B₂⁸⁺ at a bond length of 0.4: a lower bound from the local energy of a Jastrow function, built term by term from a shortlist

Two electrons move around these fixed nuclei, with positions (x, y, z) in bohr:
  1: charge 5 at (0, 0, −0.2)
  2: charge 5 at (0, 0, 0.2)
E is the ground-state energy. In atomic units, without the constant repulsion between the nuclei, H = −∇²/2 + V, where ∇ acts on the coordinates of both electrons, u is the distance between them, and V is 1/u plus the sum over electrons and nuclei of −(charge)/(distance). Write Δ for ∇².
A variational calculation with many Gaussians gives −51.928, a little above E (computed). The task is to prove a lower bound without a basis set.

Terms that are alike share a coefficient, and are written as sums:
  Σ is over all the nuclei
  Σ_K is over the pair (1, 2), 0.40 apart
Inside a sum, a is an electron's distance from the first nucleus and b from the second. So |∇a| = 1 and Δa = 2/a, and c = ∇a·∇b is the cosine of the angle between the directions to the two nuclei. Also r² = x² + y² + z². A term for one electron stands for its sum over both.
Terms for both electrons depend on u and, inside a sum, on the electrons' distances a₁ and a₂ from the nucleus, on Hylleraas's coordinates s = a₁ + a₂ and t = a₁ − a₂, and on the scalar product h of their positions measured from it. In those terms p = a₁a₂, and c is instead h/p, the cosine of the angle between the electrons. Then
  |∇s|² = 2, |∇t|² = 2, |∇u|² = 2, |∇h|² = (s² + t²)/2, ∇s·∇t = 0, ∇s·∇u = s(1 − c)/u, ∇s·∇h = sc, ∇t·∇u = t(1 + c)/u, ∇t·∇h = −tc, ∇u·∇h = −u, Δs = 2s/p, Δt = −2t/p, Δu = 4/u, Δh = 0.
They may also use v = z/√(0.05 + r²) and w = z/(0.05 + r²), with a subscript for the electron.

The local energy of φ = exp(−S) is
  W = Hφ/φ = V + ΔS/2 − |∇S|²/2.
For any state ψ, integration by parts gives ⟨ψ|H − W|ψ⟩ = ∫|∇ψ − ψ∇φ/φ|²/2 ≥ 0, so E ≥ inf W (Barta's inequality). Here S must be finite inside the region. It may have cusps, but no kink across a surface, which would add a delta function to W. W is concave in the coefficients of S, so optimizing them is a convex problem with one constraint for each configuration, and only a few constraints are active. Adding a multiple of f to S changes W at the rate Δf/2 − ∇S·∇f. It can raise the best bound by at most its coefficient times the sum of these rates, weighted by the active constraints' Lagrange multipliers. Limits are for ε → 0⁺. Where W diverges, the constraint is that its leading coefficient is not negative, and the rates are those of that coefficient. The rates use the printed coefficients. Multipliers and optimized values are only computed. The multipliers add up to 1, apart from those where W diverges, and negligible ones are left out. “Proved” means that W ≥ the bound was verified for all configurations by interval arithmetic on boxes, with 1/r as a coordinate far away, and with each pole bounded through its coefficient. In six dimensions that is costly, so only the last S is proved. To keep it affordable, the optimization holds the coefficient of each pole at a nucleus above 0.06, and that of 1/u above 0.15. The proved bound is rounded down, and the gaps and the final percentage come from the printed energies.

Start with S = α Σ(a), a product of orbitals on all the nuclei. W's poles at the nuclei must not be negative, so α ≥ 5. But far away all the ∇a are parallel, so |∇S|² tends to at least 200, and the best bound is only −100. S needs each cusp only near its own nucleus.

The first new term comes from a scan of logarithms and reciprocals of sums over the nuclei, with constants sized from the charges and the variational calculation. Every candidate in turn is added, with all the coefficients roughly optimized, and one is picked by how much of the gap to the computed E it closes, with a penalty for its length. The other candidates shown are sampled afterwards, favouring those that gain, but leaving out any that beat it or nearly tie.

Round 1. About 20 candidates are tried for a term βf, including these:
  f = ln(Σ(exp(−4a))), for which, with m for the sum, ∇m = Σ((−4 exp(−4a))∇a), Δm = Σ((16 − 8/a) exp(−4a)) and Δf = Δm/m − |∇m|²/m².
  f = ln(Σ(exp(−10a))), for which, with m for the sum, ∇m = Σ((−10 exp(−10a))∇a), Δm = Σ((100 − 20/a) exp(−10a)) and Δf = Δm/m − |∇m|²/m².
  f = ln(Σ(exp(−6a))), for which, with m for the sum, ∇m = Σ((−6 exp(−6a))∇a), Δm = Σ((36 − 12/a) exp(−6a)) and Δf = Δm/m − |∇m|²/m².
  f = ln(Σ(1/(1 + a)⁴)), for which, with m for the sum, ∇m = Σ((−4/(1 + a)⁵)∇a), Δm = Σ(20/(1 + a)⁶ − 8/(a(1 + a)⁵)) and Δf = Δm/m − |∇m|²/m².
  f = ln(Σ(1/(1 + a))), for which, with m for the sum, ∇m = Σ((−1/(1 + a)²)∇a), Δm = Σ(2/(1 + a)³ − 2/(a(1 + a)²)) and Δf = Δm/m − |∇m|²/m².
With all the coefficients optimized again:
  f | best β | bound
  ln(Σ(exp(−4a))) | −1.3 | −54.2
  ln(Σ(exp(−10a))) | −0.32 | −59.1
  ln(Σ(exp(−6a))) | −0.68 | −55.6
  ln(Σ(1/(1 + a)⁴)) | −1.8 | −58.0
  ln(Σ(1/(1 + a))) | −17 | −62.9
Keep ln(Σ(exp(−4a))), so that S = α Σ(a) + β ln(Σ(exp(−4a))).
Refined further, the optimum has β ≈ −1.35 and α ≈ 0.581, and before rounding gives inf W ≈ −54.18 (computed), which leaves a gap of 2.3 to the computed E.
At the optimum, the active constraints are:
  (1) electron 1 at (−0.224, 0, 0.001), 0.30 from nuclei 1 and 2; electron 2 at (0.224, 0, 0), 0.30 from nuclei 1 and 2; u ≈ 0.45: multiplier 0.81
  (2) electron 1 at (0, 0, −0.27), 0.070 from nucleus 1; electron 2 at (0, 0, 0.27), 0.070 from nucleus 2; u ≈ 0.54: multiplier 0.19

Later terms often gain nothing until others are there, so a larger search, which is not shown, first makes a shortlist. From about 150 simple terms, sized in the same way, it adds many to S, picking each to reduce the mean square of W's shortfall below a goal near the computed E. It then drops the least useful of them until 10 are left, and repeats the adding and dropping twice more.
The later rounds go back to the S of round 1, and only decide in what order to add these terms, and when to stop. Each optimizes roughly with every unused one, then fully with the three that look best, and keeps the best of those. Their pairs are tried too, and the best pair is kept instead if it does clearly better and none of the three gains much alone. Only then are the pairs shown, without near-ties. A few other terms are drawn at random for comparison. They are never kept, and are left out if they nearly tie with the best of the three, or beat it.

Round 2. The shortlist has 10 candidates for a term γf, and these look best:
  f = Σ(h/(1 + s)³), Δf = Σ(−6hs/(p(1 + s)⁴) − 6sc/(1 + s)⁴ + 24h/(1 + s)⁵).
  f = Σ(u²/(0.2 + s)²), Δf = Σ(12/(0.2 + s)² − 8s(1 − c)/(0.2 + s)³ − 4su²/(p(0.2 + s)³) + 12u²/(0.2 + s)⁴).
  f = ln(0.3 + u), Δf = 4/(u(0.3 + u)) − 2/(0.3 + u)².
Another, for comparison:
  f = Σ(1/(0.01 + a²)), Δf = Σ(8a²/(0.01 + a²)³ − 6/(0.01 + a²)²).
With all the coefficients optimized again:
  f | rates at (1), (2) | weighted sum | best γ | bound
  Σ(h/(1 + s)³) | 1.1, 2.5 | 1.4 | 0.44 | −53.69
  Σ(u²/(0.2 + s)²) | −12, −49 | −19 | −0.029 | −53.73
  ln(0.3 + u) | −8.9, −13 | −9.7 | −0.088 | −53.43
  Σ(1/(0.01 + a²)) | 1100, −6600 | −360 | no gain (meaning under about 1% of what is left to gain)
Keep ln(0.3 + u), so that S = α Σ(a) + β ln(Σ(exp(−4a))) + γ ln(0.3 + u).
Refined further, the optimum has γ ≈ −0.0867, β ≈ −1.34 and α ≈ 0.645, and before rounding gives inf W ≈ −53.43 (computed), which leaves a gap of 1.5.
At the optimum, the active constraints are:
  (1) electron 1 at (0.15, 0, 0.2), 0.15 from nucleus 2; electron 2 at (0.16, 0, −0.19), 0.16 from nucleus 1; u ≈ 0.39: multiplier 0.93
  (2) electron 1 at (−0.24, 0, 0), 0.31 from nuclei 1 and 2; electron 2 at (0.24, 0, 0), 0.31 from nuclei 1 and 2; u ≈ 0.48: multiplier 0.07

Round 3. The shortlist has nine candidates for a term δf, and these look best:
  f = (v₁ − v₂)²/(0.3 + u).
  f = 1/Σ(a), for which, with m for the sum, ∇m = Σ((1)∇a), Δm = Σ(2/a) and Δf = 2|∇m|²/m³ − Δm/m².
  f = ln(Σ(a)), for which, with m for the sum, ∇m = Σ((1)∇a), Δm = Σ(2/a) and Δf = Δm/m − |∇m|²/m².
Others, for comparison:
  f = Σ(t²/(0.5 + s + u)²), Δf = Σ(4/(0.5 + s + u)² − 4t²/(p(0.5 + s + u)²) − 8t²(2 + c)/(u(0.5 + s + u)³) − 4st²/(p(0.5 + s + u)³) + 12st²(1 − c)/(u(0.5 + s + u)⁴) + 24t²/(0.5 + s + u)⁴).
  f = (w₁ − w₂)².
  f = Σ(t²/(0.2 + s)³), Δf = Σ(4/(0.2 + s)³ − 4t²/(p(0.2 + s)³) − 6st²/(p(0.2 + s)⁴) + 24t²/(0.2 + s)⁵).
  f = Σ(t²u/(0.2 + s)³), Δf = Σ(4t²(2 + c)/(u(0.2 + s)³) + 4u/(0.2 + s)³ − 4t²u/(p(0.2 + s)³) + 6st²(c − 1)/(u(0.2 + s)⁴) − 6st²u/(p(0.2 + s)⁴) + 24t²u/(0.2 + s)⁵).
With all the coefficients optimized again:
  f | rates at (1), (2) | weighted sum | best δ | bound
  (v₁ − v₂)²/(0.3 + u) | −54, 24 | −49 | −0.0089 | −53.05
  1/Σ(a) | 27, 26 | 27 | 0.021 | −53.00
  ln(Σ(a)) | −7.8, −10 | −8.0 | −0.075 | −52.93
  Σ(t²/(0.5 + s + u)²) | 0.45, 1.6 | 0.53 | 0.17 | −53.36
  (w₁ − w₂)² | −240, 170 | −210 | −0.0016 | −53.23
  Σ(t²/(0.2 + s)³) | 9.4, 7.1 | 9.2 | 0.0046 | −53.39
  Σ(t²u/(0.2 + s)³) | 5.4, 3.4 | 5.3 | 0.024 | −53.33
Keep ln(Σ(a)), so that S = α Σ(a) + β ln(Σ(exp(−4a))) + γ ln(0.3 + u) + δ ln(Σ(a)).
Refined further, the optimum has δ ≈ −0.0755, γ ≈ −0.109, β ≈ −1.34 and α ≈ 0.78, and before rounding gives inf W ≈ −52.93 (computed), which leaves a gap of 1.0.
At the optimum, the active constraints are:
  (1) electron 1 at (0.136, 0, 0.123), 0.16 from nucleus 2; electron 2 at (0.306, 0, −0.23), 0.31 from nucleus 1; u ≈ 0.39: multiplier 0.81
  (2) electron 1 at (−0.3, 0, 0), 0.36 from nuclei 1 and 2; electron 2 at (0.3, 0, 0), 0.36 from nuclei 1 and 2; u ≈ 0.60: multiplier 0.19
  (3) electron 1 at (ε, 0, 0.2), on nucleus 2; electron 2 at (0.24, 0, −0.11), 0.26 from nucleus 1; u ≈ 0.39: εW → α − 3.33β + 2.5δ − 5 (to three digits), multiplier 3

Round 4. The shortlist has eight candidates for a term ηf, and these look best:
  f = ln(Σ(1/(0.5 + a)²)), for which, with m for the sum, ∇m = Σ((−2/(0.5 + a)³)∇a), Δm = Σ(6/(0.5 + a)⁴ − 4/(a(0.5 + a)³)) and Δf = Δm/m − |∇m|²/m².
  f = Σ(1/((0.05 + a₁²)(0.05 + a₂²))).
  f = (v₁ − v₂)²/(0.3 + u).
Others, for comparison:
  f = Σ(√(0.05 + a²)), Δf = Σ(3/√(0.05 + a²) − a²/((0.05 + a²)√(0.05 + a²))).
  f = Σ(t²/(1 + s)), Δf = Σ(4/(1 + s) − 4t²/(p(1 + s)) − 2st²/(p(1 + s)²) + 4t²/(1 + s)³).
  f = Σ(ln(1 + s)), Δf = Σ(2s/(p(1 + s)) − 2/(1 + s)²).
With all the coefficients optimized again:
  f | rates at (1), (2), (3) | weighted sum | best η | bound
  ln(Σ(1/(0.5 + a)²)) | 6.7, 13, −3.1 | −1.4 | −0.043 | −52.89
  Σ(1/((0.05 + a₁²)(0.05 + a₂²))) | 1600, 2200, 0 | 1700 | 0.00010 | −52.80
  (v₁ − v₂)²/(0.3 + u) | −22, 16, 0 | −15 | −0.0060 | −52.88
  Σ(√(0.05 + a²)) | −0.62, −4.7, 0 | −1.4 | −0.092 | −52.88
  Σ(t²/(1 + s)) | 0.32, 2.3, −0.64 | −1.2 | no gain
  Σ(ln(1 + s)) | −2.2, −4.8, 0.72 | −0.53 | no gain
Keep Σ(1/((0.05 + a₁²)(0.05 + a₂²))), so that S = α Σ(a) + β ln(Σ(exp(−4a))) + γ ln(0.3 + u) + δ ln(Σ(a)) + η Σ(1/((0.05 + a₁²)(0.05 + a₂²))).
Refined further, the optimum has η ≈ 0.000105, δ ≈ −0.0622, γ ≈ −0.107, β ≈ −1.32 and α ≈ 0.81, and before rounding gives inf W ≈ −52.81 (computed), which leaves a gap of 0.88.
At the optimum, the active constraints are:
  (1) electron 1 at (0.119, 0, 0.217), 0.12 from nucleus 2; electron 2 at (0.277, 0, −0.176), 0.28 from nucleus 1; u ≈ 0.42: multiplier 0.61
  (2) electron 1 at (−0.34, 0, 0), 0.39 from nuclei 1 and 2; electron 2 at (0.34, 0, 0), 0.39 from nuclei 1 and 2; u ≈ 0.68: multiplier 0.27
  (3) electron 1 at (0, 0, −0.11), 0.090 from nucleus 1; electron 2 at (0, 0, 0.11), 0.090 from nucleus 2; u ≈ 0.22: multiplier 0.12
  (4) electron 1 at (ε, 0, 0.2), on nucleus 2; electron 2 at (0.24, 0, 0.05), 0.28 from nucleus 2; u ≈ 0.28: εW → α − 3.33β + 2.5δ − 5 (to three digits), multiplier 0.91

Round 5. The shortlist has seven candidates for a term ζf, and these look best:
  f = (v₁ − v₂)²/(0.3 + u).
  f = Σ(u²/(0.2 + s)²).
  f = Σ(h/(1 + s)³).
Others, for comparison:
  f = Σ(u/(1 + s)²), Δf = Σ(4/(u(1 + s)²) − 4s(1 − c)/(u(1 + s)³) − 4su/(p(1 + s)³) + 12u/(1 + s)⁴).
  f = Σ(u²/(0.5 + s)²), Δf = Σ(12/(0.5 + s)² − 8s(1 − c)/(0.5 + s)³ − 4su²/(p(0.5 + s)³) + 12u²/(0.5 + s)⁴).
With all the coefficients optimized again:
  f | rates at (1), (2), (3), (4) | weighted sum | best ζ | bound
  (v₁ − v₂)²/(0.3 + u) | −38, 12, −85, 0 | −30 | −0.0079 | −52.66
  Σ(u²/(0.2 + s)²) | 9.0, −14, 37, −1.4 | 4.9 | 0.0077 | −52.77
  Σ(h/(1 + s)³) | −0.74, 1.3, −1.5, 0 | −0.28 | −0.091 | −52.78
  Σ(u/(1 + s)²) | 1.2, −3.4, 10, −0.27 | 0.77 | 0.033 | −52.78
  Σ(u²/(0.5 + s)²) | 4.3, −9.7, 17, −0.33 | 1.7 | 0.014 | −52.79
Keep (v₁ − v₂)²/(0.3 + u), so that S = α Σ(a) + β ln(Σ(exp(−4a))) + γ ln(0.3 + u) + δ ln(Σ(a)) + η Σ(1/((0.05 + a₁²)(0.05 + a₂²))) + ζ(v₁ − v₂)²/(0.3 + u).
Refined further, the optimum has ζ ≈ −0.00789, η ≈ 0.000129, δ ≈ −0.0426, γ ≈ −0.124, β ≈ −1.32 and α ≈ 0.774, and before rounding gives inf W ≈ −52.66 (computed), which leaves a gap of 0.73.
At the optimum, the active constraints are:
  (1) electron 1 at (−0.28, 0, 0), 0.34 from nuclei 1 and 2; electron 2 at (0.28, 0, 0), 0.34 from nuclei 1 and 2; u ≈ 0.56: multiplier 0.5
  (2) electron 1 at (0, 0, 0.258), 0.058 from nucleus 2; electron 2 at (0, 0, 0.656), 0.46 from nucleus 2; u ≈ 0.40: multiplier 0.16
  (3) electron 1 at (0.083, 0, 0.191), 0.083 from nucleus 2; electron 2 at (0.22, 0, −0.054), 0.26 from nucleus 1; u ≈ 0.28: multiplier 0.16
  (4) electron 1 at (0.16, 0, 0), 0.26 from nuclei 1 and 2; electron 2 at (0.59, 0, 0), 0.62 from nuclei 1 and 2; u ≈ 0.43: multiplier 0.09
  (5) electron 1 at (0, 0, 0.1), 0.10 from nucleus 2; electron 2 at (0, 0, −0.1), 0.10 from nucleus 1; u ≈ 0.20: multiplier 0.09
  (6) electron 1 at (ε, 0, 0.2), on nucleus 2; electron 2 at (0.24, 0, 0.05), 0.28 from nucleus 2; u ≈ 0.28: εW → α − 3.33β + 2.5δ − 5 (to three digits), multiplier 0.43

Round 6. The shortlist has six candidates for a term κf, and these look best:
  f = ln(Σ(1/(0.5 + a)²)).
  f = Σ(t²/(0.5 + u)²), Δf = Σ(4/(0.5 + u)² − 4t²/(p(0.5 + u)²) − 8t²(2 + c)/(u(0.5 + u)³) + 12t²/(0.5 + u)⁴).
  f = Σ_K((a − b)⁴), Δf = Σ_K(8(a − b)³/a − 8(a − b)³/b + 24(1 − c)(a − b)²).
Others, for comparison:
  f = z²/(0.05 + r²)², Δf = 2/(0.05 + r²)² − 28z²/(0.05 + r²)³ + 24r²z²/(0.05 + r²)⁴.
  f = Σ(t²/(0.2 + s)²), Δf = Σ(4/(0.2 + s)² − 4t²/(p(0.2 + s)²) − 4st²/(p(0.2 + s)³) + 12t²/(0.2 + s)⁴).
  f = Σ(t²/(0.5 + s + u)), Δf = Σ(4/(0.5 + s + u) − 4t²/(p(0.5 + s + u)) − 4t²(2 + c)/(u(0.5 + s + u)²) − 2st²/(p(0.5 + s + u)²) + 4st²(1 − c)/(u(0.5 + s + u)³) + 8t²/(0.5 + s + u)³).
With all the coefficients optimized again:
  f | rates at (1), (2), (3), (4), (5), (6) | weighted sum | best κ | bound
  ln(Σ(1/(0.5 + a)²)) | 11.3, −12.9, −9.28, 9.27, −30.4, −3.06 | −1.1 | −0.10 | −52.60
  Σ(t²/(0.5 + u)²) | 3.6, −21, −4.1, −10, −9.3, −0.92 | −4.3 | −0.0059 | −52.65
  Σ_K((a − b)⁴) | 0, −4.1, 0.31, 0, 1.8, −0.26 | −0.56 | −0.14 | −52.62
  z²/(0.05 + r²)² | 121, −169, −107, 181, −383, 0 | −1.8 | no gain
  Σ(t²/(0.2 + s)²) | 5.1, −19, −2.0, −0.98, 0.50, −3.8 | −2.5 | no gain
  Σ(t²/(0.5 + s + u)) | 2.3, −7.9, −0.87, −2.7, −0.75, −0.60 | −0.82 | no gain
Some pairs, as κf + νg:
  f | g | best κ, ν | bound
  Σ_K((a − b)⁴) | Σ(t²/(0.5 + u)²) | −0.29, −0.029 | −52.55
  ln(Σ(1/(0.5 + a)²)) | Σ_K((a − b)⁴) | −0.12, −0.18 | −52.52
  ln(Σ(1/(0.5 + a)²)) | Σ(t²/(0.5 + u)²) | −0.082, −0.024 | −52.54
Keep ln(Σ(1/(0.5 + a)²)) and Σ_K((a − b)⁴), so that S = α Σ(a) + β ln(Σ(exp(−4a))) + γ ln(0.3 + u) + δ ln(Σ(a)) + η Σ(1/((0.05 + a₁²)(0.05 + a₂²))) + ζ(v₁ − v₂)²/(0.3 + u) + κ ln(Σ(1/(0.5 + a)²)) + ν Σ_K((a − b)⁴).
Refined further, the optimum has ν ≈ −0.181, κ ≈ −0.114, ζ ≈ −0.0153, η ≈ 0.0000781, δ ≈ −0.0879, γ ≈ −0.114, β ≈ −1.2 and α ≈ 0.924, and before rounding gives inf W ≈ −52.52 (computed), which leaves a gap of 0.59.
At the optimum, the active constraints are:
  (1) electron 1 at (−0.234, 0, 0.155), 0.24 from nucleus 2; electron 2 at (0.234, 0, −0.155), 0.24 from nucleus 1; u ≈ 0.56: multiplier 0.53
  (2) electron 1 at (0.082, 0, 0.166), 0.089 from nucleus 2; electron 2 at (0.36, 0, −0.016), 0.40 from nucleus 1; u ≈ 0.33: multiplier 0.17
  (3) electron 1 at (0.027, 0, 0.266), 0.071 from nucleus 2; electron 2 at (0.167, 0, 0.594), 0.43 from nucleus 2; u ≈ 0.36: multiplier 0.17
  (4) electron 1 at (0, 0, 0.14), 0.060 from nucleus 2; electron 2 at (0, 0, −0.02), 0.18 from nucleus 1; u ≈ 0.16: multiplier 0.07
  (5) electron 1 at (0.03, 0, 0), 0.20 from nuclei 1 and 2; electron 2 at (0.37, 0, 0), 0.42 from nuclei 1 and 2; u ≈ 0.34: multiplier 0.04
  (6) electron 1 at (0, 0, −0.12), 0.080 from nucleus 1; electron 2 at (0, 0, 0.12), 0.080 from nucleus 2; u ≈ 0.24: multiplier 0.02

Round 7. The shortlist has four candidates for a term τf, and these look best:
  f = Σ(t²/(0.5 + u)²).
  f = 1/Σ(a).
  f = Σ(u²/(0.2 + s)²).
Another, for comparison:
  f = Σ(1/(0.5 + s)), Δf = Σ(4/(0.5 + s)³ − 2s/(p(0.5 + s)²)).
The rates are left out, because not all their weighted sums are reliable.
With all the coefficients optimized again:
  f | best τ | bound
  Σ(t²/(0.5 + u)²) | −0.017 | −52.47
  1/Σ(a) | −0.017 | −52.50
  Σ(u²/(0.2 + s)²) | 0.0065 | −52.50
  Σ(1/(0.5 + s)) | no gain
Some pairs, as τf + ξg:
  f | g | best τ, ξ | bound
  Σ(t²/(0.5 + u)²) | Σ(u²/(0.2 + s)²) | −0.019, −0.0010 | −52.47
  Σ(t²/(0.5 + u)²) | 1/Σ(a) | −0.039, −0.028 | −52.39
  1/Σ(a) | Σ(u²/(0.2 + s)²) | −0.022, 0.012 | −52.47
Keep Σ(t²/(0.5 + u)²) and 1/Σ(a), so that S = α Σ(a) + β ln(Σ(exp(−4a))) + γ ln(0.3 + u) + δ ln(Σ(a)) + η Σ(1/((0.05 + a₁²)(0.05 + a₂²))) + ζ(v₁ − v₂)²/(0.3 + u) + κ ln(Σ(1/(0.5 + a)²)) + ν Σ_K((a − b)⁴) + τ Σ(t²/(0.5 + u)²) + ξ/Σ(a).
Refined further, the optimum has ξ ≈ −0.0284, τ ≈ −0.0384, ν ≈ −0.203, κ ≈ −0.0958, ζ ≈ −0.0135, η ≈ 0.0000517, δ ≈ −0.205, γ ≈ −0.126, β ≈ −1.2 and α ≈ 1.06, and before rounding gives inf W ≈ −52.39 (computed), which leaves a gap of 0.46.
At the optimum, the active constraints are:
  (1) electron 1 at (−0.15, 0.17, −0.23), 0.23 from nucleus 1; electron 2 at (0.22, 0, 0.23), 0.22 from nucleus 2; u ≈ 0.61: multiplier 0.52
  (2) electron 1 at (0.054, 0, 0.151), 0.073 from nucleus 2; electron 2 at (0.137, 0, −0.01), 0.23 from nucleus 1; u ≈ 0.18: multiplier 0.22
  (3) electron 1 at (−0.14, 0, 0), 0.24 from nuclei 1 and 2; electron 2 at (0.14, 0, 0), 0.24 from nuclei 1 and 2; u ≈ 0.28: multiplier 0.14
  (4) electron 1 at (0, 0, 0.29), 0.090 from nucleus 2; electron 2 at (0, 0, 0.97), 0.77 from nucleus 2; u ≈ 0.68: multiplier 0.12
  (5) electron 1 at (ε, 0, 0.2), on nucleus 2; electron 2 at (1/ε, 0, −0.1/ε), far away: εW → α − 3.33β + 2.5δ − 3.06κ − 0.256ν − 6.25ξ − 5 (to three digits), multiplier 0.66

Round 8. The shortlist has two candidates for a term θf:
  f = Σ(h/(1 + s)³).
  f = Σ(u²/(0.2 + s)²).
With all the coefficients optimized again:
  f | rates at (1), (2), (3), (4), (5) | weighted sum | best θ | bound
  Σ(h/(1 + s)³) | 1.1, −1.4, 0.36, −1.4, 0 | 0.15 | no gain
  Σ(u²/(0.2 + s)²) | −12, 31, 0.96, 12, 0 | 2.2 | no gain
One pair, as θf + ωg:
  f | g | best θ, ω | bound
  Σ(h/(1 + s)³) | Σ(u²/(0.2 + s)²) | 0.39, 0.032 | −52.30
Keep Σ(h/(1 + s)³) and Σ(u²/(0.2 + s)²), so that S = α Σ(a) + β ln(Σ(exp(−4a))) + γ ln(0.3 + u) + δ ln(Σ(a)) + η Σ(1/((0.05 + a₁²)(0.05 + a₂²))) + ζ(v₁ − v₂)²/(0.3 + u) + κ ln(Σ(1/(0.5 + a)²)) + ν Σ_K((a − b)⁴) + τ Σ(t²/(0.5 + u)²) + ξ/Σ(a) + θ Σ(h/(1 + s)³) + ω Σ(u²/(0.2 + s)²).
Refined further, the optimum has ω ≈ 0.0316, θ ≈ 0.378, ξ ≈ −0.0231, τ ≈ −0.0487, ν ≈ −0.194, κ ≈ −0.113, ζ ≈ −0.0143, η ≈ 0.0000921, δ ≈ −0.193, γ ≈ −0.128, β ≈ −1.19 and α ≈ 1.06, and before rounding gives inf W ≈ −52.3 (computed), which leaves a gap of 0.37.

With the coefficients rounded one at a time, optimizing the rest again, and with room left for the interval arithmetic,
  S = 1.026 Σ(a) − 1.197 ln(Σ(exp(−4a))) − 0.127 ln(0.3 + u) − 0.18 ln(Σ(a)) + 0.00009 Σ(1/((0.05 + a₁²)(0.05 + a₂²))) − 0.013(v₁ − v₂)²/(0.3 + u) − 0.11 ln(Σ(1/(0.5 + a)²)) − 0.16 Σ_K((a − b)⁴) − 0.044 Σ(t²/(0.5 + u)²) − 0.02/Σ(a) + 0.35 Σ(h/(1 + s)³) + 0.03 Σ(u²/(0.2 + s)²)
is proved to give E ≥ −52.34. Without the electrons' repulsion the energy would be −55.13 (computed), so the bound recovers about 87% of what the repulsion adds.